Electrons at fillings 2/9, 2/5 and 4/7 of the n = 1 Landau level, with Rytova–Keldysh screening

Spin-polarized electrons on the infinite plane are confined to the n = 1 Landau level, with ν particles per flux quantum. Lengths are in magnetic lengths ℓ, and energies in e²/ℓ. The sheet is polarizable, with screening length 2. The pair potential is v(r) = ∫₀^∞ exp(−z) dz/√(r² + 4z²), with transform v̂(k) = 2π/(k(1 + 2k)). The level's form factor is F = 1 − (1/2)x, with x = k². We bound ε, the least interaction energy per particle less the uniform mean field, in this projected model.

Bounds are rounded outwards: lower ones and their terms down, and upper ones (the trial states' energies) up. Gaps and percentages come from the printed numbers.

The guiding centres Rⱼ have a structure factor s = ⟨|Σⱼ exp(ik·Rⱼ)|²⟩/N ≥ 0, averaged over angles and without the mean density's peak. Write x = k² and [f] = ∫s f exp(−x/2) dx. A particle has on average aₘ = 2ν − 2(−1)ᵐ + [Lₘ] ≥ 0 partners of relative angular momentum m, with Laguerre's Lₘ(x). The statistics make aₘ = 0 for even m. Pairs of holes can't be negative in number either, so aₘ ≥ 8 − 4/ν for odd m. With U = (1 − (1/2)x)² v̂/(4π), ε = ε₀ + [U]/2, where ε₀ = −½∫U exp(−x/2) dx = −0.224743, rounded down. Since s ≥ 0, any W ≤ U has [W] ≤ [U]. A certificate is a W whose moment the constraints bound from below. Interval arithmetic proves each inequality for all x > 0.

Those are the pair constraints. For three-fermion operators O, ⟨O†O + OO†⟩ ≥ 0 gives matrix conditions on the same unknowns. T2 is for a pair with odd m and a hole with angular momentum j about it, up to some m + j. Its diagonal is aₘ/4 + [ψ] ≥ 1, where ψ = 2(i!/(i + l)!) xˡ Lᵢ⁽ˡ⁾(x)² exp(−x/2), i = min(m, j) and l = |m − j|. T1 is for three particles, up to some total angular momentum, and starts with 3a₁ + a₃ ≥ 16 − 16/(3ν).

ν = 2/9.
W = 0.053L₀ + 0.0224L₁ + 0.0298L₂ + 0.0115L₃ + 0.0038L₄ + 0.001L₅ = 0.1215 − 0.1367x + 0.0971x²/2 − 0.0367x³/6 + 0.0088x⁴/24 − 0.001x⁵/120 ≤ U

x | 0.5 | 1 | 1.7 | 4 | 6 | 10 | 14.3
U | 0.1648 | 0.0417 | 0.0024 | 0.0500 | 0.1384 | 0.3454 | 0.5840
W | 0.0645 | 0.0276 | 0.0023 | 0.0454 | 0.1383 | 0.3262 | 0.5578

So [W] = 0.1034 − 0.243ν + 0.0224a₁ + 0.0115a₃ + 0.001a₅, and ε ≥ −0.22475 + 0.02470 = −0.20005.

ν = 2/5. Use T2 for m = 1 and j = 2, with ψ = x(2 − x)² exp(−x/2). The optimum with pair constraints alone violates it, with a₁/4 + [ψ] = 0.710.
W = 0.01559L₀ + 0.003345L₁ + 0.01192L₂ + 0.00134L₃ + 0.01134ψ = 0.032195 − 0.031205x + 0.01594x²/2 − 0.00134x³/6 + 0.01134ψ ≤ U

x | 0.5 | 1 | 1.9 | 4 | 6.8 | 10 | 13.6
U | 0.1648 | 0.0417 | 0.0002 | 0.0500 | 0.1777 | 0.3454 | 0.5446
W | 0.0285 | 0.0156 | 0.0002 | 0.0452 | 0.1776 | 0.3427 | 0.5433

So [W] ≥ 0.03168 + 0.00117a₃ + 0.01134(a₁/4 + [ψ] − 1) + 0.00017(3a₁ + a₃ − 8/3), and ε ≥ −0.22475 + 0.01584 = −0.20891.

ν = 4/7. Use T2 for m = 1 and j = 2, with ψ = x(2 − x)² exp(−x/2). The optimum with pair constraints alone violates it, with a₁/4 + [ψ] = 0.772.
W = 0.01834L₀ + 0.005855L₁ + 0.01254L₂ + 0.00142L₃ + 0.01238ψ = 0.038155 − 0.035195x + 0.0168x²/2 − 0.00142x³/6 + 0.01238ψ ≤ U

x | 0.5 | 1 | 1.8 | 4 | 7.1 | 10 | 13.4
U | 0.1648 | 0.0417 | 0.0010 | 0.0500 | 0.1928 | 0.3454 | 0.5333
W | 0.0335 | 0.0186 | 0.0010 | 0.0434 | 0.1927 | 0.3429 | 0.5319

So [W] ≥ 0.02261 + 0.0005(a₃ − 1) + 0.01238(a₁/4 + [ψ] − 1) + 0.00092(3a₁ + a₃ − 20/3), and ε ≥ −0.22475 + 0.01130 = −0.21345.

Upper bounds come from Hartree–Fock states. Uniform occupation gives νε₀, and each density wave adds its direct energy less its exchange.

State | ν = 2/9 | ν = 2/5 | ν = 4/7
uniform occupation | −0.0499 | −0.0898 | −0.1284
stripes | −0.1671 (period 5.6) | −0.1868 (period 5.2) | −0.1979 (period 5.2)
triangular Wigner crystal | −0.1864 | −0.1911 | −0.2000 (of holes)
triangular crystal of 2-particle bubbles | −0.1668 | −0.1930 | −0.2020 (of holes)
triangular crystal of 3-particle bubbles | – | −0.1851 | −0.1977 (of holes)

Optimized lower bounds follow, first from the pair constraints up to a given m, and last with one group of them left out.

Constraints | ν = 2/9 | ν = 2/5 | ν = 4/7 | Time
s ≥ 0 alone | −0.2248 | −0.2248 | −0.2248 | –
m ≤ 1 | −0.2248 | −0.2248 | −0.2248 | 0.05 s
m ≤ 3 | −0.2033 | −0.2104 | −0.2148 | 0.06 s
m ≤ 5 | −0.1999 | −0.2103 | −0.2147 | 0.07 s
m ≤ 7 | −0.1997 | −0.2101 | −0.2146 | 0.08 s
m ≤ 11 | −0.1995 | −0.2101 | −0.2146 | 0.1 s
m ≤ 15 | −0.1994 | −0.2101 | −0.2146 | 0.2 s
m ≤ 19 | −0.1993 | −0.2101 | −0.2146 | 0.2 s
pairs and T1 to 15 | −0.1993 | −0.2092 | −0.2132 | 0.3 s
pairs and T2 to 4 | −0.1993 | −0.2088 | −0.2134 | 0.2 s
pairs and T2 to 10 | −0.1989 | −0.2064 | −0.2117 | 0.5 s
pairs and T1 to 15 and T2 to 16 | −0.1974 | −0.2048 | −0.2105 | 1.9 s
m ≤ 19 without the statistics' zeros | −0.1995 | −0.2102 | −0.2146 | –
m ≤ 19 without aₘ ≥ 0 | −0.2077 | −0.2116 | −0.2146 | –
m ≤ 19 without hole pairs | – | – | −0.2153 | –

With gaps relative to the best trial state's gain over uniform occupation:
At ν = 2/9, −0.1974 ≤ ε ≤ −0.1864 (8.1%); T1 and T2 close 15% of the gap that pairs leave.
At ν = 2/5, −0.2048 ≤ ε ≤ −0.1930 (11%); T1 and T2 close 31% of the gap that pairs leave.
At ν = 4/7, −0.2105 ≤ ε ≤ −0.2020 (12%); T1 and T2 close 33% of the gap that pairs leave.

The first amplitudes at the relaxations' optima are uncertified, and 0 means under 0.0005.

m | 1 | 3 | 5 | 7
pseudopotential Vₘ | 0.310 | 0.248 | 0.201 | 0.174
ν = 2/9: aₘ with pair constraints | 0 | 0 | 0 | 3.39
with T1 and T2 | 0 | 0 | 1.17 | 0.84
in the best trial state | 0.03 | 0.31 | 1.03 | 1.64
ν = 2/5: aₘ with pair constraints | 0.65 | 0 | 5.01 | 2.07
with T1 and T2 | 0.89 | 0.56 | 2.85 | 1.63
in the best trial state | 1.14 | 0.86 | 1.67 | 2.07
ν = 4/7: aₘ with pair constraints | 1.66 | 1.00 | 4.83 | 2.41
with T1 and T2 | 1.78 | 1.54 | 3.17 | 2.30
in the best trial state | 1.91 | 1.82 | 2.41 | 2.66